A lower bound from an effective Hamiltonian: 8 electrons in 6 orbitals of 1,1-difluoroethane

1,1-difluoroethane (C₂H₄F₂, SMILES CC(F)F, with its heavy atoms numbered from the left). Bond lengths in Å: C1–C2 1.51; C2–F3 1.36. We keep 8 electrons in 6 delocalized RHF/6-31G* orbitals, named by their main parts, and freeze the other 26. Filled in the mean field: 1 = sp(F3) + σ(C2–F3), 2 = sp(F3) − σ(C2–F3) − σ(C1–C2), 3 = sp(F3) − σ(C2–F3) + σ(C1–C2) + p(F3), 4 = σ(C1–C2) − p(F3). Empty: 5 = σ*(C2–F3), 6 = σ*(C1–C2).
H = Σ h_pq E_pq + ½ Σ (pq|rs) (E_pq E_rs − δ_qr E_ps), where E_pq = a†_p↑ a_q↑ + a†_p↓ a_q↓. It is defined by these rounded integrals, in millihartree, with h_pq = h_qp and (pq|rs) = (qp|rs) = (rs|pq). Any others are small, and are set to zero.
h11 = −6051, h22 = −4302, h33 = −4585, h44 = −4739, h55 = −3727, h66 = −2440, h12 = −68, h13 = 87, h14 = 101, h15 = 533, h16 = −12, h23 = −642, h24 = −566, h25 = −141, h26 = −199, h34 = 438, h35 = −478, h36 = 169, h45 = −163, h46 = 310, h56 = 205
(11|11) = 872, (11|22) = 544, (11|33) = 669, (11|44) = 741, (11|55) = 626, (11|66) = 328, (22|22) = 565, (22|33) = 525, (22|44) = 527, (22|55) = 526, (22|66) = 503, (33|33) = 607, (33|44) = 599, (33|55) = 558, (33|66) = 407, (44|44) = 706, (44|55) = 542, (44|66) = 369, (55|55) = 658, (55|66) = 452, (66|66) = 619
(12|12) = 83, (13|13) = 117, (14|14) = 132, (15|15) = 87, (16|16) = 5, (23|23) = 128, (24|24) = 109, (25|25) = 59, (26|26) = 87, (34|34) = 83, (35|35) = 89, (36|36) = 45, (45|45) = 28, (46|46) = 38, (56|56) = 28
(11|12) = 23, (11|13) = −28, (11|14) = −23, (11|15) = −142, (11|16) = 9, (11|23) = 172, (11|24) = 157, (11|25) = 51, (11|26) = 24, (11|34) = −126, (11|35) = 125, (11|36) = −30, (11|45) = 43, (11|46) = −67, (11|56) = −41, (22|12) = −15, (22|13) = −6, (22|14) = −5, (22|15) = −17, (22|16) = −11, (22|23) = 5, (22|24) = 3, (22|25) = −16, (22|26) = 42, (22|34) = 16, (22|35) = 18, (22|36) = −17, (22|45) = 8, (22|46) = −25, (22|56) = −30, (33|12) = 16, (33|13) = −2, (33|14) = −17, (33|15) = −63, (33|16) = 4, (33|23) = 93, (33|24) = 56, (33|25) = 28, (33|26) = 25, (33|34) = −64, (33|35) = 65, (33|36) = −26, (33|45) = 12, (33|46) = −42, (33|56) = −17, (44|12) = 37, (44|13) = 4, (44|14) = −6, (44|15) = −104, (44|16) = 5, (44|23) = 100, (44|24) = 118, (44|25) = 45, (44|26) = 9, (44|34) = −96, (44|35) = 92, (44|36) = −15, (44|45) = 34, (44|46) = −52, (44|56) = −29, (55|12) = −54, (55|13) = −78, (55|14) = −24, (55|15) = −49, (55|16) = −2, (55|23) = 60, (55|24) = 45, (55|25) = −28, (55|26) = 80, (55|34) = −24, (55|35) = −3, (55|36) = −58, (55|45) = 2, (55|46) = −58, (55|56) = −17, (66|12) = −60, (66|13) = −28, (66|14) = −14, (66|15) = 22, (66|16) = −8, (66|23) = −111, (66|24) = −103, (66|25) = −49, (66|26) = 23, (66|34) = 84, (66|35) = −59, (66|36) = 4, (66|45) = −20, (66|46) = 16, (66|56) = −2
(12|13) = 59, (12|14) = 50, (12|15) = 8, (12|23) = 42, (12|24) = 39, (12|25) = 39, (12|26) = −24, (12|34) = −26, (12|35) = 38, (12|36) = 3, (12|46) = −6, (12|56) = 8, (13|14) = −37, (13|15) = 33, (13|23) = 21, (13|24) = −3, (13|25) = 28, (13|26) = −15, (13|34) = −12, (13|35) = 16, (13|36) = 15, (13|45) = 19, (13|56) = −2, (14|15) = 12, (14|16) = −11, (14|23) = −4, (14|24) = 25, (14|26) = −9, (14|34) = 13, (14|35) = 13, (14|36) = −7, (14|45) = −32, (14|46) = 2, (14|56) = 11, (15|16) = −11, (15|23) = −30, (15|24) = −41, (15|25) = −36, (15|26) = 16, (15|34) = 41, (15|35) = −57, (15|36) = −4, (15|45) = −17, (15|46) = 9, (15|56) = 8, (16|23) = 4, (16|25) = 9, (16|26) = −10, (16|34) = −7, (16|35) = 3, (16|36) = 3, (16|45) = 4, (16|46) = 2, (16|56) = 4, (23|24) = 96, (23|25) = 35, (23|34) = −71, (23|35) = 62, (23|36) = −13, (23|45) = 23, (23|46) = −28, (23|56) = −14, (24|25) = 30, (24|26) = −3, (24|34) = −59, (24|35) = 54, (24|36) = −12, (24|45) = 22, (24|46) = −28, (24|56) = −12, (25|26) = −30, (25|34) = −21, (25|35) = 46, (25|36) = 4, (25|45) = 14, (25|46) = −5, (25|56) = 12, (26|34) = 2, (26|35) = −26, (26|36) = −53, (26|45) = −7, (26|46) = −45, (26|56) = −5, (34|35) = −48, (34|36) = 3, (34|45) = −10, (34|46) = 20, (34|56) = 9, (35|36) = 14, (35|45) = 18, (35|46) = −4, (35|56) = −21, (36|45) = 6, (36|46) = 36, (36|56) = −10, (45|46) = −4, (45|56) = −12

The aim is a lower bound on the lowest singlet level from a small matrix. The search is for the few configurations that have to be treated exactly. The exact low levels and their states were computed first, by diagonalization. No proof relies on them, but they were used to pose the problem, and help to choose where to start, which bounds to try or keep and when to stop. A ket such as |222ud0⟩ is the normalized, spin-adapted configuration with those occupations n1, n2, …, where u and d are single electrons that raise and lower the running spin by ½ (Condon–Shortley phases, creators in orbital order). Numbers are shown rounded, so 0.00 need not be exactly zero, and bounds are rounded outwards. Any number whose inputs aren't all shown comes from unrounded values, and a list of the lowest or largest may stop within a tie.

Setting up
E₁ ≤ E₂ ≤ … are the levels of H on the 105 singlet configurations of 8 electrons.
Measure energies from ⟨222200|H|222200⟩ = −23488. The mean field of |222200⟩, F_pq = h_pq + Σ_r n_r [(pq|rr) − ½(pr|rq)], has F11 = −1603, F22 = −865, F33 = −720, F44 = −623, F55 = 514 and F66 = 599, with the rest at most 3 in size.
The lowest diagonal energies:
  |222200⟩ at 0
  ⟨222ud0|H|222ud0⟩ = F55 − F44 − (44|55) + 2(45|45) = 514 + 623 − 542 + 2·28 = 651
  ⟨22u2d0|H|22u2d0⟩ = F55 − F33 − (33|55) + 2(35|35) = 514 + 720 − 558 + 2·89 = 854
  ⟨222u0d|H|222u0d⟩ = F66 − F44 − (44|66) + 2(46|46) = 599 + 623 − 369 + 2·38 = 929
  |2u22d0⟩ at 971

Round 1
Gershgorin's theorem, with positive weights w, comes from a square (w_g c_f ± w_f c_g)² in the amplitudes of each two coupled configurations. Outside a chosen model space, it puts H above the diagonal matrix G_f = H_ff − R_f/w_f, with R_f = Σ |H_fg| w_g over the others outside. If the model space has m configurations, then by min-max level m + 1 is at least the lowest row G_f.
Take |222200⟩ as the model space. To reach a target t, start at w = 1 and keep raising each weight to the first whole number above R_f/(H_ff − t).
Take the target t = −480, the best for the fold below of ten that were tried, each raised by bisection as far as limited weights allow. 25 rows fall short, the worst needing 1471/1131 = 1.3 for |222ud0⟩, 2110/1409 = 1.5 for |222u0d⟩ and 3631/2802 = 1.3 for |2u2d02⟩. The weights settle at 8 for |222u0d⟩; 7 for |2u2d02⟩, |222002⟩, |22ud02⟩, |2udud2⟩, |2uudd2⟩ and |22u0d2⟩; 2 to 6 for 97 more. For example:
  |222u0d⟩: 929 − (186·6 to |22uudd⟩ + 98·7 to |222002⟩ + 8398 to 56 others)/8 = −346
Let i and j run over a model space, and on the span of the other configurations let H be at least a diagonal matrix with entries b_f > e. Completing the square in their amplitudes folds them into the effective Hamiltonian M_ij = H_ij − Σ_f H_if H_fj/(b_f − e) (Löwdin's partitioning). As H − e has no more negative eigenvalues than M − e, and M falls as e rises, level k is at least the lesser of e and M's k-th eigenvalue.
Fold into |222200⟩, with b_f = G_f and e = −513. This e is a round value near the best one, which was found numerically. The largest terms:
  |22ud02⟩: coupling −51; H_ff = 2373, b_f − e = 48
  |220220⟩: coupling 89; H_ff = 1679, b_f − e = 39
  |2u2d02⟩: coupling 64; H_ff = 2322, b_f − e = 74
  |202202⟩: coupling 87; H_ff = 2274, b_f − e = 188
Then:
  M11 = 0 − 89²/39 − 64²/74 − 51²/48 − … = −519.2
So E₁ ≥ −519.2.
A configuration with the coupling v to M's eigenvector costs the bound v²/(b_f − e), against a second-order estimate of v²/(H_ff − e). Moving it into the model space should save about the difference, but moving in a low configuration may instead raise every b_f.
Candidates:
  |222ud0⟩: H_ff = 651, v = 4.2, cost 0.25, estimate 0.015
  |222u0d⟩: H_ff = 929, v = 1.4, cost 0.012, estimate 0.001
  |22ud02⟩: H_ff = 2373, v = −51, cost 54, estimate 0.90
  |220220⟩: H_ff = 1679, v = 89, cost 202, estimate 3.6
  |2u2d02⟩: H_ff = 2322, v = 64, cost 54, estimate 1.4
Moving in each pair, with a new scan of the targets for each:
  |222ud0⟩ and |222u0d⟩, with t = −430: E₁ ≥ −455
  |222ud0⟩ and |22ud02⟩, with t = −400: E₁ ≥ −470
  |222ud0⟩ and |220220⟩, with t = −440: E₁ ≥ −457
  |222ud0⟩ and |2u2d02⟩, with t = −400: E₁ ≥ −483
  |222u0d⟩ and |22ud02⟩, with t = −320: E₁ ≥ −449
  |222u0d⟩ and |220220⟩, with t = −440: E₁ ≥ −449
  |222u0d⟩ and |2u2d02⟩, with t = −310: E₁ ≥ −423
  |22ud02⟩ and |220220⟩, with t = −400: E₁ ≥ −477
  |22ud02⟩ and |2u2d02⟩, with t = −360: E₁ ≥ −508
  |220220⟩ and |2u2d02⟩, with t = −410: E₁ ≥ −450

Round 2
Take |222200⟩, |222u0d⟩ and |2u2d02⟩ as the model space.
Take the target t = −310. 26 rows fall short, the worst needing 1443/961 = 1.5 for |222ud0⟩, 1729/1312 = 1.3 for |22u20d⟩ and 2796/2152 = 1.3 for |22udud⟩. The weights settle at 8 for |222ud0⟩, |22udud⟩, |22ud02⟩, |2udud2⟩, |2uudd2⟩ and |22u0d2⟩; 2 to 7 for 96 more. For example:
  |222ud0⟩: 651 − (75·8 to |2udud2⟩ + 78·7 to |2u2dud⟩ + 6428 to 52 others)/8 = −296
Fold into |222200⟩, |222u0d⟩ and |2u2d02⟩, with b_f = G_f and e = −423. The largest terms:
  |222002⟩: couplings 38, 98, −392; H_ff = 2369, b_f − e = 210
  |22uudd⟩: couplings 17, 186, −32; H_ff = 1820, b_f − e = 214
  |22ud02⟩: couplings −51, 2, 210; H_ff = 2373, b_f − e = 217
  |202202⟩: couplings 87, 4.2, −229; H_ff = 2274, b_f − e = 178
  |u22d02⟩: couplings −2.8, 15, 172; H_ff = 3565, b_f − e = 141
Then:
  M11 = 0 − 89²/129 − 87²/178 − 75²/140 − … = −256.6
  M22 = 929 − 186²/214 − 115²/140 − 98²/210 − … = 324.0
  M33 = 2322 − 392²/210 − 229²/178 − 172²/141 − … = 261.8
  M23 = −42 + 98·392/210 + 186·32/214 + 37·225/365 + … = 202.2
  M13 = 63.6 + 87·229/178 + 38·392/210 + 51·210/217 + … = 294.7
M's lower triangle:
  |222200⟩: −256.55
  |222u0d⟩: −72.83, 324.05
  |2u2d02⟩: 294.7, 202.2, 261.8
Its eigenvalues are −421.1, 222.7 and 527.7. So E₁ ≥ −423.
The eigenvector for E₁ is (0.88, 0.20, −0.44). Candidates:
  |222ud0⟩: H_ff = 651, v = 6.2, cost 0.31, estimate 0.036
  |222002⟩: H_ff = 2369, v = 225, cost 241, estimate 18
  |22u2d0⟩: H_ff = 854, v = −4.7, cost 0.19, estimate 0.017
  |22ud02⟩: H_ff = 2373, v = −136, cost 85, estimate 6.6
  |202202⟩: H_ff = 2274, v = 177, cost 177, estimate 12
Moving in each pair, with a new scan of the targets for each:
  |222ud0⟩ and |222002⟩, with t = −230: E₁ ≥ −303
  |222ud0⟩ and |22u2d0⟩, with t = −270: E₁ ≥ −412
  |222ud0⟩ and |22ud02⟩, with t = −210: E₁ ≥ −316
  |222ud0⟩ and |202202⟩, with t = −240: E₁ ≥ −353
  |222002⟩ and |22u2d0⟩, with t = −230: E₁ ≥ −311
  |222002⟩ and |22ud02⟩, with t = −250: E₁ ≥ −310
  |222002⟩ and |202202⟩, with t = −280: E₁ ≥ −298
  |22u2d0⟩ and |22ud02⟩, with t = −230: E₁ ≥ −361
  |22u2d0⟩ and |202202⟩, with t = −250: E₁ ≥ −350
  |22ud02⟩ and |202202⟩, with t = −260: E₁ ≥ −318

Round 3
Take |222200⟩, |222u0d⟩, |2u2d02⟩, |222002⟩ and |202202⟩ as the model space.
Take the target t = −280. 23 rows fall short, the worst needing 1443/931 = 1.5 for |222ud0⟩, 1700/1282 = 1.3 for |22u20d⟩ and 2774/2122 = 1.3 for |22udud⟩. The weights settle at 8 for |222ud0⟩; 2 to 7 for 99 more. For example:
  |222ud0⟩: 651 − (75·7 to |2udud2⟩ + 87·6 to |202ud2⟩ + 6275 to 52 others)/8 = −264
Fold into |222200⟩, |222u0d⟩, |2u2d02⟩, |222002⟩ and |202202⟩, with b_f = G_f and e = −298. The largest terms:
  |22ud02⟩: couplings −51, 2, 210, 321, −136; H_ff = 2373, b_f − e = 368
  |22u0d2⟩: couplings 0, −14, 85, −429, 0; H_ff = 3389, b_f − e = 412
  |2ud202⟩: couplings 75, −10, −19, 83, −246; H_ff = 2367, b_f − e = 88
  |2uudd2⟩: couplings 0, −37, 225, −130, −94; H_ff = 3242, b_f − e = 202
  |2udud2⟩: couplings 0, −16, 194, −33, −8; H_ff = 3214, b_f − e = 136
  |uu2dd2⟩: couplings 0, −8.6, 245, −71, −71; H_ff = 4402.5, b_f − e = 231
Then:
  M11 = 0 − 75²/88 − 87²/250 − 81²/300 − … = −223.9
  M22 = 929 − 186²/160 − 107²/57 − 86²/83 − … = −67.4
  M33 = 2322 − 194²/136 − 245²/231 − 225²/202 − … = 893.0
  M44 = 2369 − 429²/412 − 321²/368 − 305²/366 − … = 645.9
  M35 = −229.1 + 225·94/202 + 129·156/202 + 210·136/368 + … = 48.0
M's lower triangle:
  |222200⟩: −223.87
  |222u0d⟩: −74.9, −67.4
  |2u2d02⟩: 77.9, 6.6, 893.0
  |222002⟩: −3.0, 81.7, −166.3, 645.9
  |202202⟩: 242.5, −30.0, 48.0, 324.2, 1028.1
Its eigenvalues are −294.6, −67.1, 430.3, 961.5 and 1245.6. So E₁ ≥ −298.

A trial state for E₁
Let ψ be the normalized lowest state in a trial space of selected configurations, with the mean μ (an upper bound), the residual r = (H − μ)ψ and the variance σ² = |r|². Select |222200⟩, |222u0d⟩, |2u2d02⟩, |222002⟩ and |202202⟩. Then μ = −6.5 and σ² = 54100. Here ψ = 1.00|222200⟩ − 0.04|202202⟩ − 0.03|2u2d02⟩ − 0.02|222002⟩ + ….

Result
So E₁ lies in [−298, −6.5], a window of 291.5. Diagonalization gives E₁ = −31.8 and E₂ = 572 (computed).

A second case: 8 electrons in 6 orbitals of 1,1-difluoroethane with its C2–F4 bond stretched to 1.60 Å

1,1-difluoroethane (C₂H₄F₂, SMILES CC(F)F, with its heavy atoms numbered from the left), with its C2–F4 bond stretched from 1.36 to 1.60 Å. Bond lengths in Å: C2–H8 1.10. We keep 8 electrons in 6 localized RHF/6-31G orbitals, and freeze the other 26. Filled in the mean field: 1 = σ(C2–H8), 2 = p′(F4), 3 = p(F4), 4 = σ(C2–F4). Empty: 5 = σ*(C2–F4), 6 = σ*(C2–H8).
Now H has these integrals:
h11 = −3269, h22 = −4944, h33 = −4933, h44 = −5046, h55 = −3631, h66 = −2332, h12 = 52, h13 = −24, h14 = −147, h15 = −187, h16 = −302, h23 = 1, h24 = 21, h25 = −7, h26 = −113, h34 = −2, h35 = 13, h36 = 50, h45 = 760, h46 = 61, h56 = −180
(11|11) = 713, (11|22) = 270, (11|33) = 268, (11|44) = 357, (11|55) = 453, (11|66) = 646, (22|22) = 891, (22|33) = 800, (22|44) = 703, (22|55) = 508, (22|66) = 266, (33|33) = 885, (33|44) = 702, (33|55) = 507, (33|66) = 265, (44|44) = 789, (44|55) = 610, (44|66) = 350, (55|55) = 608, (55|66) = 441, (66|66) = 637
(14|14) = 10, (15|15) = 32, (16|16) = 161, (23|23) = 44, (24|24) = 50, (25|25) = 18, (26|26) = 3, (34|34) = 50, (35|35) = 18, (45|45) = 176, (46|46) = 11, (56|56) = 26
(11|12) = 7, (11|13) = −4, (11|15) = −2, (11|16) = 17, (11|24) = −12, (11|25) = −3, (11|26) = −12, (11|34) = 5, (11|35) = 3, (11|36) = 5, (11|45) = 92, (11|46) = 26, (11|56) = 7, (22|12) = −5, (22|13) = 3, (22|14) = 10, (22|15) = 30, (22|16) = 36, (22|25) = 3, (22|26) = 35, (22|35) = −4, (22|36) = −13, (22|45) = −211, (22|46) = −23, (22|56) = 27, (33|12) = −4, (33|13) = 3, (33|14) = 10, (33|15) = 30, (33|16) = 37, (33|25) = 2, (33|26) = 30, (33|35) = −4, (33|36) = −16, (33|45) = −209, (33|46) = −22, (33|56) = 27, (44|12) = −7, (44|13) = 4, (44|14) = 21, (44|15) = 39, (44|16) = 72, (44|25) = 2, (44|26) = 18, (44|34) = −2, (44|35) = −3, (44|36) = −8, (44|45) = −139, (44|46) = −15, (44|56) = 30, (55|12) = −4, (55|13) = 2, (55|14) = 17, (55|15) = 20, (55|16) = 112, (55|26) = 7, (55|36) = −3, (55|45) = 5, (55|46) = −5, (55|56) = 9, (66|12) = 7, (66|13) = −4, (66|15) = −3, (66|16) = −9, (66|24) = −8, (66|25) = −2, (66|26) = −13, (66|34) = 3, (66|35) = 2, (66|36) = 5, (66|45) = 88, (66|46) = 23, (66|56) = 3
(12|14) = −2, (12|15) = −3, (12|16) = −5, (13|15) = 2, (13|16) = 2, (14|15) = 17, (14|16) = 13, (14|24) = −4, (14|34) = 2, (14|45) = 7, (14|46) = 6, (14|56) = 13, (15|16) = 7, (15|24) = −4, (15|34) = 2, (15|45) = −3, (15|46) = 11, (15|56) = 25, (16|24) = 2, (16|26) = 5, (16|36) = −2, (16|45) = 37, (16|46) = −7, (16|56) = −5, (23|36) = 2, (24|25) = −26, (24|26) = −3, (24|46) = −3, (24|56) = −6, (25|26) = 2, (25|46) = −2, (26|45) = −16, (26|46) = −2, (34|35) = −25, (34|36) = −2, (34|56) = 3, (35|36) = 2, (35|45) = 2, (36|45) = 7, (45|46) = 16, (45|56) = −11, (46|56) = 12

The aim is a lower bound on the lowest singlet level from a small matrix. The search is for the few configurations that have to be treated exactly. Again the exact levels and states were used to pose the problem, and help to choose where to start, which bounds to try or keep and when to stop.

Setting up
E₁ ≤ E₂ ≤ … are the levels of H on the 105 singlet configurations of 8 electrons.
Measure energies from ⟨222200|H|222200⟩ = −21014. The mean field of |222200⟩ has F11 = −776, F22 = −601, F33 = −602, F44 = −843, F55 = 281, F66 = 547, F12 = 36, F13 = −13, F14 = −86 and F56 = −25, with the rest at most 6 in size.
The lowest diagonal energies:
  |222200⟩ at 0
  ⟨2u22d0|H|2u22d0⟩ = F55 − F22 − (22|55) + 2(25|25) = 281 + 601 − 508 + 2·18 = 410 (p′(F4) → σ*(C2–F4))
  ⟨22u2d0|H|22u2d0⟩ = F55 − F33 − (33|55) + 2(35|35) = 281 + 602 − 507 + 2·18 = 412 (p(F4) → σ*(C2–F4))
  ⟨u222d0|H|u222d0⟩ = F55 − F11 − (11|55) + 2(15|15) = 281 + 776 − 453 + 2·32 = 668 (σ(C2–H8) → σ*(C2–F4))
  |222ud0⟩ at 866, |22u20d⟩ at 884

Round 1
Take |222200⟩ as the model space.
Take the target t = 130, the best for the fold below of ten that were tried, each raised by bisection as far as limited weights allow. Six rows fall short, the worst needing 899/280 = 3.2 for |2u22d0⟩, 881/282 = 3.1 for |22u2d0⟩ and 1342/758 = 1.8 for |2u220d⟩. The weights settle at 8 for |2u22d0⟩ and |22u2d0⟩; 5 for |2u220d⟩; 4 for |22u20d⟩; 2 to 3 for 31 more; 1 elsewhere. For example:
  |22u2d0⟩: 412 − (238·3 to |22ud20⟩ + 161·2 to |02u2d2⟩ + 1019 to 36 others)/8 = 155
Solving numerically puts the best energy e for the fold below near −84. For comparison, first take e = 0.
Fold into |222200⟩, with b_f = G_f and e = 0. The largest terms:
  |222020⟩: coupling 176; H_ff = 1557, b_f − e = 648
  |u22udd⟩: coupling 45; H_ff = 1720, b_f − e = 894
  |u22dud⟩: coupling −48; H_ff = 1412, b_f − e = 450
  |022202⟩: coupling 161; H_ff = 1734, b_f − e = 813
Then:
  M11 = 0 − 176²/648 − 161²/813 − 48²/450 − … = −95.5
So E₁ ≥ −95.5. As e falls from 0, M rises at the rate Σ H_1f²/(b_f − e)² = 0.15 at first, so the two meet below −95/1.15 = −82, rounded up.
Fold into |222200⟩, with b_f = G_f and e = −84. The largest terms:
  |222020⟩: coupling 176; H_ff = 1557, b_f − e = 732
  |u22udd⟩: coupling 45; H_ff = 1720, b_f − e = 978
  |u22dud⟩: coupling −48; H_ff = 1412, b_f − e = 534
  |022202⟩: coupling 161; H_ff = 1734, b_f − e = 897
Then:
  M11 = 0 − 176²/732 − 161²/897 − 48²/534 − … = −84.43
So E₁ ≥ −84.5.
Candidates:
  |222020⟩: H_ff = 1557, v = 176, cost 42, estimate 19
  |22u2d0⟩: H_ff = 412, v = −1.4, cost 0.008, estimate 0.004
  |2u22d0⟩: H_ff = 410, v = 1.4, cost 0.009, estimate 0.004
  |022202⟩: H_ff = 1734, v = 161, cost 29, estimate 14
Moving in each one, with a new scan of the targets for each:
  |222020⟩, with t = 130: E₁ ≥ −63.2
  |22u2d0⟩, with t = 130: E₁ ≥ −82.6
  |2u22d0⟩, with t = 0.5 H_ff − 230: E₁ ≥ −95.7
  |022202⟩, with t = 130: E₁ ≥ −74.5

Round 2
Take |222200⟩ and |222020⟩ as the model space.
Take the target t = 130. Six rows fall short, the worst needing 899/280 = 3.2 for |2u22d0⟩, 881/282 = 3.1 for |22u2d0⟩ and 1342/758 = 1.8 for |2u220d⟩. The weights settle at 8 for |2u22d0⟩ and |22u2d0⟩; 4 for |22u20d⟩ and |2u220d⟩; 2 to 3 for 29 more; 1 elsewhere. For example:
  |22u2d0⟩: 412 − (238·3 to |22ud20⟩ + 161·2 to |02u2d2⟩ + 1017 to 36 others)/8 = 155
Fold into |222200⟩ and |222020⟩, with b_f = G_f and e = −63.2. The largest terms:
  |222ud0⟩: couplings −1.4, 202; H_ff = 866, b_f − e = 284
  |2220ud⟩: couplings 23, −85; H_ff = 2037, b_f − e = 587
  |u22d20⟩: couplings 4.2, −99; H_ff = 1238, b_f − e = 702
  |u22udd⟩: couplings 45, 64; H_ff = 1720, b_f − e = 292
  |022202⟩: couplings 161, 0; H_ff = 1734, b_f − e = 947
Then:
  M11 = 0 − 161²/947 − 45²/292 − 48²/697 − … = −43.9
  M22 = 1557 − 202²/284 − 64²/292 − 99²/702 − … = 1338.0
  M12 = 176 − 45·64/292 + 23·85/587 − 18·50/432 + … = 164.5
M's lower triangle:
  |222200⟩: −43.9
  |222020⟩: 164.5, 1338.0
Its eigenvalues are −63.2 and 1357.3. So E₁ ≥ −63.2.
The eigenvector for E₁ is (0.99, −0.12). Candidates:
  |22u2d0⟩: H_ff = 412, v = −1.4, cost 0.009, estimate 0.004
  |2u22d0⟩: H_ff = 410, v = 1.4, cost 0.010, estimate 0.004
  |u22udd⟩: H_ff = 1720, v = 37.3, cost 4.7, estimate 0.78
  |u22dud⟩: H_ff = 1412, v = −46.4, cost 3.1, estimate 1.5
  |022202⟩: H_ff = 1734, v = 160, cost 27, estimate 14
Moving in each pair, with a new scan of the targets for each:
  |22u2d0⟩ and |2u22d0⟩, with t = 180: E₁ ≥ −58.0
  |22u2d0⟩ and |u22udd⟩, with t = 140: E₁ ≥ −60.4
  |22u2d0⟩ and |u22dud⟩, with t = 140: E₁ ≥ −55.9
  |22u2d0⟩ and |022202⟩, with t = 130: E₁ ≥ −49.0
  |2u22d0⟩ and |u22udd⟩, with t = 150: E₁ ≥ −57.5
  |2u22d0⟩ and |u22dud⟩, with t = 150: E₁ ≥ −53.9
  |2u22d0⟩ and |022202⟩, with t = 150: E₁ ≥ −48.0
  |u22udd⟩ and |u22dud⟩, with t = 130: E₁ ≥ −53.8
  |u22udd⟩ and |022202⟩, with t = 130: E₁ ≥ −46.7
  |u22dud⟩ and |022202⟩, with t = 130: E₁ ≥ −45.3

Round 3
Take |222200⟩, |222020⟩, |u22dud⟩ and |022202⟩ as the model space.
Take the target t = 130. Five rows fall short, the worst needing 898/280 = 3.2 for |2u22d0⟩, 881/282 = 3.1 for |22u2d0⟩ and 1332/758 = 1.8 for |2u220d⟩. The weights settle at 8 for |2u22d0⟩ and |22u2d0⟩; 4 for |22u20d⟩ and |2u220d⟩; 2 to 3 for 26 more; 1 elsewhere. For example:
  |22u2d0⟩: 412 − (238·3 to |22ud20⟩ + 161·2 to |02u2d2⟩ + 940 to 36 others)/8 = 165
Fold into |222200⟩, |222020⟩, |u22dud⟩ and |022202⟩, with b_f = G_f and e = −45.3. The largest terms:
  |222ud0⟩: couplings −1.4, 202, −41, 0; H_ff = 866, b_f − e = 319
  |2220ud⟩: couplings 23, −85, −120, 0; H_ff = 2037, b_f − e = 828
  |u22d20⟩: couplings 4.2, −99, −59, 0; H_ff = 1238, b_f − e = 202
  |u22udd⟩: couplings 45, 64, −255, 64; H_ff = 1720, b_f − e = 869
  |u22d02⟩: couplings 9.9, 0, −67, −112; H_ff = 1897, b_f − e = 930
  |022022⟩: couplings 0, 161, −48, 176; H_ff = 3285, b_f − e = 2626
Then:
  M11 = 0 − 45²/869 − 32²/1090 − 18²/350 − … = −8.2
  M22 = 1557 − 202²/319 − 99²/202 − 161²/2626 − … = 1334.5
  M33 = 1412 − 255²/869 − 120²/828 − 59²/202 − … = 1252.6
  M44 = 1734 − 112²/930 − 176²/2626 − 64²/869 − … = 1690.4
  M13 = −48 + 45·255/869 + 23·120/828 + 18·47.5/350 + … = −26.6
M's lower triangle:
  |222200⟩: −8.16
  |222020⟩: 172.1, 1334.5
  |u22dud⟩: −26.6, 5.6, 1252.6
  |022202⟩: 159.4, −16.9, −0.1, 1690.4
Its eigenvalues are −45.2, 1253.1, 1356.2 and 1705.2. So E₁ ≥ −45.3.

A trial state for E₁
Select |222200⟩, |222020⟩, |u22dud⟩ and |022202⟩. Then μ = −35.5 and σ² = 6290. Here ψ = 0.99|222200⟩ − 0.11|222020⟩ − 0.09|022202⟩ + 0.03|u22dud⟩.
The largest |r| are 35 on |022022⟩, 29 on |022220⟩ and 28 on |2220ud⟩. Totals above each cut:
  above 30: one configuration, gain 0.37, share 19%
  above 20: six configurations, gain 2.5, share 71%
  above 10: 15 configurations, gain 3.4, share 96%
  above 3: 23 configurations, gain 3.5, share 99%
Here the gains are second-order estimates, and the shares are parts of |r|². Add all above 10, and then any whose new residuals are above it, which takes the trial space from four to 21 configurations. Then μ = −39.16 and σ² = 394.

Result
So E₁ lies in [−45.3, −39.1], a window of 6.2. Diagonalization gives E₁ = −39.41 and E₂ = 320 (computed).